A one-dimensional cluster ABCD with contact forces

The real line holds one particle A of mass 1, one particle B of mass 1, one particle C of mass 1 and a fixed centre D. H = Σpᵢ²/2mᵢ + Σgᵢⱼδ(xᵢ − xⱼ) over six pairs (ħ = 1), where g(AB) = −2, g(AC) = −4, g(AD) = −2, g(BC) = −3, g(BD) = −3 and g(CD) = −2. Is ABCD stable, and where is the bottom E of its spectrum?

Decimal bounds, including those on the margin of stability, are rounded outwards (lower ones down, upper ones up). Percentages come from the printed bounds.

A pair of reduced mass μ has the cusp exp(−κ|x|), with κ = −μg: κ(AB) = 2 × 1/2 = 1, κ(AC) = 4 × 1/2 = 2, κ(AD) = 2 × 1 = 2, κ(BC) = 3 × 1/2 = 3/2, κ(BD) = 3 × 1 = 3 and κ(CD) = 2 × 1 = 2. So AB is bound at −½ × 1 × 2 = −1, AC is bound at −½ × 2 × 4 = −4, AD is bound at −½ × 2 × 2 = −2, BC is bound at −½ × 3/2 × 3 = −9/4, BD is bound at −½ × 3 × 3 = −9/2 and CD is bound at −½ × 2 × 2 = −2.

Share each particle's kinetic energy equally among its attractive pairs (three for A, three for B, three for C), which then have reduced masses μ(AB) = 3/2, μ(AC) = 3/2, μ(AD) = 3, μ(BC) = 3/2, μ(BD) = 3 and μ(CD) = 3. That gives E ≥ −Σμg²/2 = −189/4 = −47.2500.

Barta: E is at least the least Hψ/ψ of any positive ψ. The product ψ of the six cusps cancels every δ, and decays in each gap at the rate a = Σκ of the pairs spanning it. With vᵢ = −∂ᵢ ln ψ/mᵢ, the twelve orderings up to reflection have
ordering | a | v | Hψ/ψ = −Σ½mv² | probability, rounded to sum to 1
ABCD | 5, 17/2, 7 | −5, −7/2, 3/2, 0 | −79/4 | 0.0683
ABDC | 5, 17/2, 11/2 | −5, −7/2, 0, 11/2 | −135/4 | 0.0869
ACBD | 5, 13/2, 7 | −5, −3/2, −1/2, 0 | −55/4 | 0.0893
ACDB | 5, 13/2, 11/2 | −5, −3/2, 0, 11/2 | −115/4 | 0.1136
ADBC | 5, 8, 11/2 | −5, 0, 5/2, 11/2 | −123/4 | 0.0923
ADCB | 5, 8, 11/2 | −5, 0, 5/2, 11/2 | −123/4 | 0.0923
BACD | 11/2, 17/2, 7 | −11/2, −3, 3/2, 0 | −83/4 | 0.0621
BADC | 11/2, 17/2, 11/2 | −11/2, −3, 0, 11/2 | −139/4 | 0.0790
BCAD | 11/2, 8, 7 | −11/2, −5/2, 1, 0 | −75/4 | 0.0659
BDAC | 11/2, 13/2, 11/2 | −11/2, 0, 1, 11/2 | −123/4 | 0.1033
CABD | 11/2, 13/2, 7 | −11/2, −1, −1/2, 0 | −63/4 | 0.0811
CBAD | 11/2, 8, 7 | −11/2, −5/2, 1, 0 | −75/4 | 0.0659
The least value, in BADC, proves E ≥ −139/4 = −34.7500. The probabilities go as 1/Πa, and averaging with their unrounded values gives E ≤ −25.4105.

The v need not be a gradient. Squaring ∂ᵢ + mᵢvᵢ proves E ≥ −max Σ½mv² whenever the separation speeds of two neighbours, before and after their exchange, add up to at least −2g: 4 for AB, 8 for AC, 4 for AD, 6 for BC, 6 for BD and 4 for CD. The centre D keeps v = 0. The optimum rounds to this, with v reversed and negated in mirror images.
ordering | v | Σ½mv²
ABCD | −5.95, −4.18, 0.28, 0 | 26.47665
ABDC | −4.85, −3.34, 0, 4.28 | 26.49825
ACBD | −6.5, −2.96, −1.42, 0 | 26.514
ACDB | −5.4, −1.69, 0, 4.58 | 26.49625
ADBC | −4.01, 0, 2.66, 5.47 | 26.5383
ADCB | −4.16, 0, 2.31, 5.5 | 26.44585
BACD | −6.14, −3.91, 0.35, 0 | 26.5551
BADC | −5.17, −2.68, 0, 4.35 | 26.4169
BCAD | −6.33, −3.58, 0.16, 0 | 26.45545
BDAC | −4.46, 0, 1.32, 5.61 | 26.55305
CABD | −6.74, −2.28, −1.54, 0 | 26.4988
CBAD | −6.5, −3.25, 0.01, 0 | 26.4063
In ACDB, for instance, AC has 3.71 + 4.29 = 8 with CADB, CD has 1.69 + 2.31 = 4 with ADCB and DB has 4.58 + 1.42 = 6 with ACBD. Hence E ≥ −26.5551.

For an upper bound, let the rate in a gap depend freely on the two groups that it separates: a = 5 for A–BCD, 5.3 for B–ACD, 5.4 for C–ABD, 8.3 for D–ABC, 8.6 for AB–CD, 7 for AC–BD and 8.2 for AD–BC.
ordering | probability, rounded to sum to 1 | v | Σ½mv² | contacts Σga
ABCD | 0.0617 | −5, −3.6, 0.3, 0 | 19.03 | −10 − 25.8 − 16.6 = −52.4
ABDC | 0.0948 | −5, −3.6, 0, 5.4 | 33.56 | −10 − 25.8 − 10.8 = −46.6
ACBD | 0.0758 | −5, −2, −1.3, 0 | 15.35 | −20 − 21 − 24.9 = −65.9
ACDB | 0.1186 | −5, −2, 0, 5.3 | 28.55 | −20 − 14 − 15.9 = −49.9
ADBC | 0.0994 | −5, 0, 2.8, 5.4 | 31.00 | −10 − 24.6 − 16.2 = −50.8
ADCB | 0.1013 | −5, 0, 2.9, 5.3 | 30.75 | −10 − 16.4 − 15.9 = −42.3
BACD | 0.0582 | −5.3, −3.3, 0.3, 0 | 19.54 | −10.6 − 34.4 − 16.6 = −61.6
BADC | 0.0894 | −5.3, −3.3, 0, 5.4 | 34.07 | −10.6 − 17.2 − 10.8 = −38.6
BCAD | 0.0610 | −5.3, −2.9, −0.1, 0 | 18.26 | −15.9 − 32.8 − 16.6 = −65.3
BDAC | 0.1098 | −5.3, 0, 1.6, 5.4 | 29.91 | −15.9 − 14 − 21.6 = −51.5
CABD | 0.0701 | −5.4, −1.6, −1.3, 0 | 16.71 | −21.6 − 14 − 24.9 = −60.5
CBAD | 0.0599 | −5.4, −2.8, −0.1, 0 | 18.51 | −16.2 − 16.4 − 16.6 = −49.2
The unrounded entries give E ≤ −25.8001, and sums of 3, 8 and 24 such functions give −25.8523, −26.0060 and −26.1252 (1.2 s).

Against E ≤ −26.1252, relative gaps are 81% for shared kinetic energy, 33% for Barta and 1.4% for the unrounded v, whose bound is −26.4907 (30 ms). Uncertified, the optimum's multipliers (and the trial state) give probability 0.127 (0.121) to ACDB, 0.122 (0.115) to BDAC and 0.116 (0.108) to ADBC, the trial state's three likeliest orderings, while ⟨δ⟩ is 2.63 (2.58) for AB, 3.03 (2.98) for AC, 3.57 (3.57) for AD, 2.89 (2.83) for BC, 4.12 (4.06) for BD and 3.71 (3.68) for CD.

The same bound on the fragments gives thresholds of at least −11.8991 for A + BCD, at least −11.1112 for B + ACD, at least −9.6994 for C + ABD, at least −9.2982 for D + ABC, −17/2 for AC + BD, −17/4 for AD + BC and −3 for AB + CD. So ABCD is stable, by at least 14.2261, or about 54% of |E|.